Frustrating spins 1 on a 9-site fragment of the face-centred cubic lattice

All 9 sites have spin s = 1. H = Σ J Sᵢ·Sⱼ over 16 bonds:
J = 3 on 1–3, 2–9, 3–5, 3–7, 3–8, 4–6
J = 1 on 1–6, 2–5, 2–7, 6–8
J = x on 1–4, 1–8, 4–8, 5–7, 5–9, 7–9
As x rises from 0, bound the first point x* at which the ground state's total spin changes.

Bounds are rounded outwards (lower ones down, upper ones up), and the intercepts and slopes of the states' lines are rounded up. Percentages come from the printed bounds.

Write H = A + xB. For x ≤ 0, Lieb–Mattis applies to the sublattices {1,4,5,7,8,9} and {2,3,6}, of spins 6×1 = 6 and 3×1 = 3, so S = 3. Let E be the lowest energy with S = 3, and F that of the other 9 sectors. Certified diagonalization (0.5 s) gives, at x = 0:
S | multiplets | energy ≥ | slope ⟨B⟩ ≤
0 | 232 | −22.312 | 4.179
1 | 603 | −24.971 | 3.510
2 | 750 | −27.221 | 4.224
3 | 672 | −29.081 | 5.130
4 | 468 | −24.640 | 5.228
5 | 258 | −19.877 | 5.087
6 | 111 | −12.722 | 5.533
The 3 sectors left out have energy ≥ −5.367.

Split B into solvable pieces, with S(…) summing spins:
  0.5 S(1,4,8)² ≥ 0; likewise S(5,7,9)²
Subtract the squares' s(s+1) terms, 3×2 = 6. So B ≥ −6. By Weyl, F ≥ −27.221 − 6x while E's state at x = 0 gives E ≤ −29.08 + 5.13x, so x* ≥ 1.859/11.13 ≥ 0.167.

E and F are concave, so they lie above their chords and below their states' lines ⟨A⟩ + x⟨B⟩. The spin holds while one of E's lines is under F's chords, and has changed once one of F's lines is under E's chords. A coarse scan first finds the spin changed at x = 1.5, so start there.
x = 1.5: E ≥ −24.821 with line −23.285 − 1.023x, and F ≥ −24.983 (S = 1) with line −22.995 − 1.324x.
  −29.08 + 5.13x minus F's chord is −1.859 at 0 and 3.598 at 1.5, so x* ≥ 1.5×1.859/5.457 ≥ 0.51.
  −22.995 − 1.324x minus E's chord is 6.086 at 0 and −0.16 at 1.5, so x* ≤ 1.5×6.086/6.246 ≤ 1.47.
x = 1: E ≥ −25.001 with line −26.999 + 2.001x, and F ≥ −24.684 (S = 2) with line −25.284 + 0.601x.
  [0, 1] is safe: at worst, where two of E's lines meet at 2.081/3.129, −25.668 < −25.534.
  −26.999 + 2.001x minus F's chord is −0.314 at 1 and 0.9855 at 1.5, so x* ≥ 1 + 0.5×0.314/1.2995 ≥ 1.12.
  −22.995 − 1.324x minus E's chord is 0.682 at 1 and −0.16 at 1.5, so x* ≤ 1 + 0.5×0.682/0.842 ≤ 1.41.
x = 1.3: E ≥ −24.71 with line −24.684 − 0.019x, and F ≥ −24.737 (S = 1) with line −23.262 − 1.133x.
  −26.999 + 2.001x minus F's chord is −0.314 at 1 and 0.3393 at 1.3, so x* ≥ 1 + 0.3×0.314/0.6533 ≥ 1.14.
  −23.262 − 1.133x minus E's chord is 0.606 at 1 and −0.0249 at 1.3, so x* ≤ 1 + 0.3×0.606/0.6309 ≤ 1.29.
x = 1.2: E ≥ −24.739 with line −25.477 + 0.616x, and F ≥ −24.648 (S = 2) with line −24.372 − 0.229x.
  [1, 1.2] is safe: at worst, at 1.2, −24.737 < −24.648.
  −24.684 − 0.019x minus F's chord is −0.0588 at 1.2 and 0.0283 at 1.3, so x* ≥ 1.2 + 0.1×0.0588/0.0871 ≥ 1.267.
  −23.262 − 1.133x minus E's chord is 0.1174 at 1.2 and −0.0249 at 1.3, so x* ≤ 1.2 + 0.1×0.1174/0.1423 ≤ 1.283.
x = 1.275: E ≥ −24.711 with line −24.8797 + 0.1325x, and F ≥ −24.7086 (S = 1) with line −23.2932 − 1.11x.
  [1.2, 1.275] is safe: at worst, at 1.275, −24.710 < −24.709.
  −24.8797 + 0.1325x minus F's chord is −0.0021625 at 1.275 and 0.02955 at 1.3, so x* ≥ 1.275 + 0.025×0.0021625/0.0317125 ≥ 1.2767.
  −23.2932 − 1.11x minus E's chord is 0.00255 at 1.275 and −0.0262 at 1.3, so x* ≤ 1.275 + 0.025×0.00255/0.02875 ≤ 1.2773.

So 1.2767 ≤ x* ≤ 1.2773. The width is 0.047% of the lower end, and Weyl's bound reached 13% of that end. To first order in x, S = 2 would cross at (−27.221 + 29.081)/(5.13 − 4.224) ≈ 2.05. Classical spins start to cant near 0.600. Further diagonalization finds a ground state with S = 1 at x = 1.28, 1.5, 2, 3, 5 and 10.